Three electrons on a ring with two barriers

Three electrons (ħ = m = 1) move in the continuum on a ring of circumference 4, with −2 ≤ x ≤ 2, in the potential v(x) = 2χ[−1.25, −0.75] + 0.2χ[0.5, 1.5], where χ is 1 on its interval and 0 elsewhere. They have the softened Coulomb repulsion w(r) = 0.5/√(r² + 1) along the chord r = (4/π)|sin(πΔx/4)|. E is the lowest doublet without flux. What does a flux Φ of half a quantum do?

Bounds, including those on w and one-electron levels, are rounded outwards (lower ones down, upper ones up). Tabulated gaps come from the printed numbers.

The lowest one-electron levels are:
Φ | orbital | free wavenumber | energy to first order in v | certified at least
0 | 1 | 0 | 0 + 0.300 | 0.227
0 | 2, 3 | ±(1/2)π | 1.234 + 0.300 ± 0.257 | 1.275, 1.764
0 | 4, 5 | ±π | 4.935 + 0.300 ± 0.159 | 5.070, 5.426
½ | 1, 2 | ±(1/4)π | 0.308 + 0.300 ± 0.199 | 0.407, 0.699
½ | 3, 4 | ±(3/4)π | 2.776 + 0.300 ± 0.181 | 2.893, 3.282
Dropping w gives E ≥ 2 × 0.227 + 1.275 = 1.729, and w ≥ w(4/π) ≥ 0.308 for each of three pairs raises that to 2.653.

A preliminary trial state gives E ≤ 2.85. Bazley's inequality w ≥ P[P(w + c)⁻¹P]⁻¹P − c holds for any projection P and shift c > 0. If P keeps the orbital products with energy under the cutoff 2.85 + 3c, all others stay at or above 2.85, and a finite matrix gives the bound. Projected singly, the pairs in the orbitals (1,1,2), even or odd under exchange, would trade means for harmonic means:
pair | number | ⟨w⟩ | 1/⟨1/(w + 0.1)⟩ − 0.1
(1,1) even | 1 | 0.391 | 0.383
(1,2) odd | 1.5 | 0.388 − 0.049 ≈ 0.339 | 0.337
(1,2) even | 0.5 | 0.388 + 0.049 ≈ 0.437 | 0.431
First order is about 1.729 + 0.391 + 1.5 × 0.339 + 0.5 × 0.437 ≈ 2.847. The cutoff 3.15 keeps three doublets and gives 2.833. The best trial state's main configurations in the first eight orbitals have these uncertified weights.
orbitals | energy | in that matrix's lowest state | in the best trial state
(1,1,2) | 2 × 0.227 + 1.275 = 1.729 | 1.0000 | 0.9995
(1,2,3) | 0.227 + 1.275 + 1.764 = 3.266 | left out | 0.0003
all others | – | under 0.0005 | 0.0002

Rayleigh–Ritz gives upper bounds, and gaps are relative to w's effect, 1.12.
c | cutoff | states | lower | upper | gap | time
0.1 | 3.15 | 3 | 2.833 | 2.850 | 1.5% | 20 ms
1 | 5.85 | 9 | 2.8460 | 2.8486 | 0.23% | 20 ms
3 | 11.85 | 34 | 2.847910 | 2.848002 | 0.0082% | 30 ms
7 | 23.85 | 112 | 2.847944 | 2.847990 | 0.0041% | 40 ms
15 | 47.85 | 328 | 2.847945 | 2.847989 | 0.0039% | 80 ms
30 | 92.85 | 904 | 2.847945 | 2.847989 | 0.0039% | 0.40 s
So 2.847945 ≤ E ≤ 2.847989. Even without w, the enclosures of the orbital energies would leave a gap of 4.3×10⁻⁵. The trial state has ⟨Σw⟩ ≈ 1.12 and largest natural occupations 2.000, 1.000, under 0.001, under 0.001.

The same method encloses the other states.
state | bound without w | main orbitals and weight | lower | upper | minus E
lowest quartet at Φ = 0 | 3.266 | (1,2,3), over 99% | 4.329463 | 4.329544 | [1.481474, 1.481599]
lowest doublet at Φ = ½ | 1.513 | (1,1,2), over 99% | 2.634492 | 2.634542 | [−0.213497, −0.213403]
lowest quartet at Φ = ½ | 3.999 | (1,2,3), over 99% | 5.060236 | 5.060299 | [2.212247, 2.212354]
The flux lowers the ground state by between 0.213403 and 0.213497. The ground state is a doublet at both fluxes.

Other repulsions give:
w | ground state at Φ = 0 | at Φ = ½ | shift
0.05/√(r² + 1) | doublet [1.84270, 1.84275] | doublet [1.62629, 1.62635] | [−0.21646, −0.21635]
0.125/√(r² + 1) | doublet [2.01041, 2.01046] | doublet [1.79452, 1.79457] | [−0.21594, −0.21584]
0.25/√(r² + 1) | doublet [2.28978, 2.28983] | doublet [2.07472, 2.07477] | [−0.21511, −0.21501]
0.75/√(r² + 1) | doublet [3.40535, 3.40541] | doublet [3.19344, 3.19350] | [−0.21197, −0.21185]